The ground-state spin of Cr₁₀ as a supertetrahedron

All 10 sites are Cr³⁺ (s = 3/2). H = Σ J Sᵢ·Sⱼ over 24 bonds (model values, cm⁻¹):
J = 16 on 1–5, 1–6, 1–7, 2–5, 2–8, 2–9, 3–6, 3–8, 3–10, 4–7, 4–9, 4–10
J = 4 on 5–6, 5–7, 5–8, 5–9, 6–7, 6–8, 6–10, 7–9, 7–10, 8–9, 8–10, 9–10
Without diagonalizing, which total spin from 0 to 15 has the least energy E(S)? M is the total Sᶻ.

Bounds are rounded outwards (lower ones down, upper ones up). Differences and the percentage come from the printed bounds.

Lieb–Mattis fails on the loop 1–5–6–1, with its 3 antiferromagnetic bonds. A best collinear state turns 5…10 down and frustrates 12 bonds, for an energy −540 + 2×108 = −324 and |M| = 3.

S(A) sums the spins on the sites A, and a ⊗ b → c gives the sizes of two spins and of their sum. In a coupled state Sᵢ acts as gᵢS(A) (projection theorem), with g = 1 at first. Joining A to B adds the energy K times the product S(A)·S(B), where K = Σ J gᵢgⱼ over the bonds between them:
  Align S(2,4) to 3: g = 1/2.
  Align S(5,6,7) to 9/2: g = 1/3, inner bonds 3×4×2.25 = 27.
  Align S(8,10) to 3: g = 1/2, inner bonds 4×2.25 = 9.
  S₁ with S(5,6,7), 3/2 ⊗ 9/2 → 3: product (12 − 3.75 − 24.75)/2 = −8.25, K = 3×16×(1/3) = 16, energy −132; g scales by (3.75 − 8.25)/12 = −3/8 and 11/8.
  S(1,5,6,7) with S(8,10), 3 ⊗ 3 → 6: product (42 − 12 − 12)/2 = 9, K = 4×4×(11/24)×(1/2) = 11/3, energy 33; g scales by 1/2 and 1/2.
  S(1,5,6,7,8,10) with S₃, 6 ⊗ 3/2 → 9/2: product (24.75 − 42 − 3.75)/2 = −10.5, K = 16×(11/48) + 2×16×(1/4) = 35/3, energy −122.5; g scales by (42 − 10.5)/24.75 = 14/11 and −3/11.
  S(1,3,5,6,7,8,10) with S₉, 9/2 ⊗ 3/2 → 6: product (42 − 24.75 − 3.75)/2 = 6.75, K = 2×4×(7/24) + 2×4×(7/22) = 161/33, energy 1449/44; g scales by (24.75 + 6.75)/42 = 3/4 and 1/4.
  S(1,3,5…10) with S(2,4), 6 ⊗ 3 → 3: product (12 − 42 − 12)/2 = −21, K = 2×16×(7/32)×(1/2) + 2×16×(21/88)×(1/2) + 2×16×(1/4)×(1/2) = 249/22, energy −5229/22.
So min E ≤ 27 + 9 − 132 + 33 − 122.5 + 1449/44 − 5229/22 = −390.25, with S = 3. A matrix-product state certifies E(3) ≤ −414.46. Any sector with a lower bound above that is out.

Split H − (960/13)M into solvable pieces and their symmetry images, whose minima add up to a lower bound. M′ is a piece's own M:
  (80/13) S₁·S₅ − (160/13)M′ is least at 3/2 ⊗ 3/2 → 1: (80/13)×(−11/4) − (160/13)×1 = −380/13; likewise S₁·S₆, S₁·S₇, S₂·S₅, S₂·S₈, S₂·S₉, S₃·S₆, S₃·S₈, S₃·S₁₀, S₄·S₇, S₄·S₉ and S₄·S₁₀
  (12/13) S₁·S(5,6) − (30/13)M′ is least at 3/2 ⊗ 3 → 3/2: (12/13)×(−6) − (30/13)×(3/2) = −9 [12 images]
  2 S(1,5,6)² − 10M′ is least at spin 3/2: 2×(15/4) − 10×(3/2) = −15/2 [12 images]
Bonds in several pieces get their full J: 80/13 + 2×4 + 2×12/13 = 16 on 1–5 (and bonds equivalent by symmetry). The pieces' fields total 3×160/13 + 3×10 + 3×30/13 = 960/13 on 1, 2, 3, 4; 2×160/13 + 4×10 + 4×30/13 = 960/13 on 5…10. Subtract the squares' s(s+1) terms, 270. The sum is −12×380/13 − 12×9 − 12×15/2 − 270 = −10644/13, so at M = S, E(S) ≥ −10644/13 + (960/13)S. That reaches −414.46 at S ≈ 5.48, and excludes S ≥ 6.

A moment bound minimizes ⟨H⟩ requiring only ⟨O†O⟩ ≥ 0 for spin polynomials O of a given degree (at degree 3, scalars and vectors on connected sites), and that S² acts as S(S+1) in the moments used. Optimality adds two facts about a sector's lowest state: ⟨[H, Sᵢ·Sⱼ×Sₖ]⟩ = 0, and ⟨[O, [H, O]]⟩ ≥ 0 for O = Σ c Sᵢ·Sⱼ. Certified bounds on E(S) (costs are for S = 3), with a dash where one wasn't run:
S | multiplets | degree 1 (5 moments, <0.1 s) ≥ | degree 2 (69, 0.1 s) ≥ | + optimality (69, 0.2 s) ≥ | + degree 3 (543, 2 s) ≥ | trial ≤
0 | 4269 | −469.73 | −388.65 | – | – | –
1 | 11,925 | −500.15 | −399.04 | – | – | –
2 | 17,225 | −518.95 | −408.74 | −408.53 | −404.84 | −402.53
3 | 19,425 | −534.53 | −416.74 | −416.39 | −414.58 | −414.46
4 | 18,657 | −520.01 | −385.31 | −383.83 | −380.20 | −379.48
5 | 15,753 | −480.01 | −343.20 | – | – | –
The spins not listed are already excluded.

Degree 1 removes none; degree 2 removes S = 0, 1, 2, 4 and 5. E(3) is enclosed to 0.12 cm⁻¹ (0.029% of 414.46). So the ground state has S = 3, as the collinear state suggests. The lowest level of another spin lies between −404.84 + 414.46 = 9.62 and −402.53 + 414.58 = 12.05 cm⁻¹ higher.

Uncertified mean ⟨Sᶻᵢ⟩ at M = S = 3 in the last relaxation (trial state in brackets): −1.03 (−1.03) on {1,2,3,4}, 1.18 (1.19) on {5…10}. Over all sites they add up to M, apart from rounding.